Casimir inequalities for a spin-(½, ½, 1, ½) Heisenberg strip with four sites, one triangle, one pentagon and one pendant spin per cell

Each cell n ∈ ℤ has spins aₙ, bₙ, cₙ and dₙ of lengths ½, ½, 1 and ½ (ħ = 1), and

H = Σₙ [aₙ·bₙ + aₙ·cₙ + cₙ·aₙ₊₁ + aₙ·aₙ₊₁ + cₙ·dₙ + 2 dₙ·dₙ₊₁].

Bound the ground-state energy per cell, e, in exact rationals by adding angular momenta.

Bounds and percentage ranges are rounded outwards (lower ends down, upper ends up), but a fraction's decimal after ≈ is rounded to the nearest. The gap and percentages come from the printed bounds.

Averaged over n, let x = ⟨aₙ·bₙ⟩, y = ⟨aₙ·cₙ + cₙ·aₙ₊₁⟩/2, z = ⟨aₙ·aₙ₊₁⟩, u = ⟨cₙ·dₙ⟩ and v = ⟨dₙ·dₙ₊₁⟩, so that e = x + 2y + z + u + 2v. A block here is two groups of spins, with one coupling inside each and one between them. The pairs in a group of total length A add up to [A(A + 1) − Σs(s + 1)]/2, and groups of lengths A ≥ B have a scalar product in [−B(A + 1), AB]. A block's lowest level, averaged over its images under the lattice's symmetries, is a linear inequality on the means, and a linear program combines these.

Single bonds give x ≥ −3/4, y ≥ −1, z ≥ −3/4, u ≥ −1 and v ≥ −3/4, so e ≥ −3/4 − 2 − 3/4 − 1 − 3/2 = −6.

Blocks of three spins:
- a₁·(b₁ + c₁) ≥ −½×(3/2 + 1), so x + y ≥ −5/4 (the last optimum had −7/4).
- With a₁ + a₂ of length 0 or 1, c₁·(a₁ + a₂) + 2 a₁·a₂ is at least 0 − 3/2 = −3/2 or −2 + 1/2 = −3/2, so y + z ≥ −3/4 (was −7/4).
- d₂·(d₁ + c₂) ≥ −½×(3/2 + 1), so u + v ≥ −5/4 (was −7/4).
- d₂·(d₁ + d₃) ≥ −½×(1 + 1), so v ≥ −1/2 (was −3/4).
Then e = (x + y) + (y + z) + (u + v) + v ≥ −5/4 − 3/4 − 5/4 − 1/2 = −15/4 = −3.75. An optimal point is x = −3/4, y = −1/2, z = −1/4, u = −3/4, v = −1/2.

Blocks of four spins:
- d₂·(d₁ + c₂ + d₃) ≥ −½×(2 + 1), so u + 2v ≥ −3/2 (was −7/4).
Then e = (x + y) + (y + z) + (u + 2v) ≥ −5/4 − 3/4 − 3/2 = −7/2 = −3.5. An optimal point is x = −3/4, y = −1/2, z = −1/4, u = −1, v = −1/4. Such blocks of five or six gain nothing in x, y, z, u and v alone.

Bring in the uncoupled p = ⟨bₙ·cₙ + cₙ·bₙ₊₁⟩/2 and q = ⟨aₙ·bₙ₊₁ + bₙ·aₙ₊₁⟩/2, which must cancel in the end:
- a₂·(c₁ + b₂ + c₂) ≥ −½×(5/2 + 1), so x + 2y ≥ −7/4.
- With b₁ + c₁ + a₂ of length 0, 1 or 2, 4 a₁·(b₁ + c₁ + a₂) + b₁·c₁ + b₁·a₂ + c₁·a₂ is at least 0 − 7/4 = −7/4, −4 − 3/4 = −19/4 or −6 + 5/4 = −19/4, so 4x + 5y + 4z + p + q ≥ −19/4.
- With c₁ + a₂ of length ½ or 3/2, −3 b₁·(c₁ + a₂) + c₁·a₂ is at least −3/4 − 1 = −7/4 or −9/4 + 1/2 = −7/4, so y − 3p − 3q ≥ −7/4.
Then e = (2/5)(x + 2y) + (3/20)(4x + 5y + 4z + p + q) + (2/5)(y + z) + (1/20)(y − 3p − 3q) + (u + 2v) ≥ −7/10 − 57/80 − 3/10 − 7/80 − 3/2 = −33/10 = −3.3. An optimal point is x = −7/20, y = −7/10, z = −1/20, u = −1, v = −1/4, p = 1/10, q = 1/4.

All two-group blocks of up to six among nine consecutive spins (ordered a₁, b₁, c₁, d₁, a₂, …), with 22 unknowns, give e ≥ −3.0135 from 19 inequalities, a separate certificate that is not printed. The uncoupled p and q were picked with hindsight, by trying subsets of the means in this program's certificate.

From above, take products of blocks in which two groups at full length are coupled to their least total spin. The projection theorem gives the moments, and a bond between blocks has their product. Periods of 1 and 2 cells were searched.
- Single spins, repeated every two cells: point a₁, d₁, a₂ up and b₁, c₁, b₂, c₂, d₂ down. Then x = −1/4, y = −1/2, z = 1/4, u = (−1/2 + 1/2)/2 = 0 and v = −1/4, so e ≤ −3/2 = −1.5.
- Pairs, repeated every two cells: couple c₁ with a₁ to total spin ½, pointing up, so that ⟨a₁·c₁⟩ = −1, ⟨cᶻ₁⟩ = 2/3 and ⟨aᶻ₁⟩ = −1/6; likewise c₂ with a₂, pointing up; couple d₁ with d₂ to a singlet, so that ⟨d₁·d₂⟩ = −3/4; point b₁, b₂ up. Then x = −1/12, y = (−2×1 − 2×1/9)/4 = −5/9, z = 1/36, u = 0 and v = (−3/4 + 0)/2 = −3/8, so e ≤ −23/12 ≈ −1.9167.
- Up to five spins, repeated every two cells: couple b₁ + c₁ (spin 3/2) with a₁ to total spin 1, pointing up, so that ⟨a₁·b₁⟩ = −5/12, ⟨a₁·c₁⟩ = −5/6, ⟨bᶻ₁⟩ = 5/12, ⟨cᶻ₁⟩ = 5/6 and ⟨aᶻ₁⟩ = −1/4; likewise b₂ + c₂ with a₂, pointing up; couple d₁ with d₂ to a singlet, so that ⟨d₁·d₂⟩ = −3/4. Then x = −5/12, y = (−2×5/6 − 2×5/24)/4 = −25/48, z = 1/16, u = 0 and v = (−3/4 + 0)/2 = −3/8, so e ≤ −103/48 ≈ −2.1458.

Numerically, locally translation-invariant density matrices on 10 spins certify e ≥ −2.729 (1 s for the best cluster tried), and a matrix-product state of bond dimension 32 certifies e ≤ −2.622 (1 s). The gap between the rational bounds −3.0135 (from all two-group blocks) and −103/48 is 0.868, about 33% of |e| ≈ 2.622. By the numerical bounds, the rational lower bound's own error is 32 to 46% of that gap.

The matrix-product state has x = −0.465, y = −0.525, z = 0.069, u = −0.474, v = −0.351, p = 0.378 and q = −0.078 (uncertified). Its excess over −33/10 is the sum of each inequality's slack times its multiplier:

inequality | slack | multiplier | product
x + 2y ≥ −7/4 | 0.235 | 2/5 | 0.094
4x + 5y + 4z + p + q ≥ −19/4 | 0.841 | 3/20 | 0.126
y + z ≥ −3/4 | 0.294 | 2/5 | 0.118
y − 3p − 3q ≥ −7/4 | 0.325 | 1/20 | 0.016
u + 2v ≥ −3/2 | 0.324 | 1 | 0.324

These products, from the rounded means, add up to 0.678.

With coupling J on the v bonds, e = x + 2y + z + u + Jv. Leaving out the uncoupled pairs, the inequalities above give:

J | optimal x, y, z, u, v | e ≥
0 to 2 | −3/4, −1/2, −1/4, −1, −1/4 | −3 − (1/4)J
2 to 4 | −3/4, −1/2, −1/4, −1/2, −1/2 | −5/2 − (1/2)J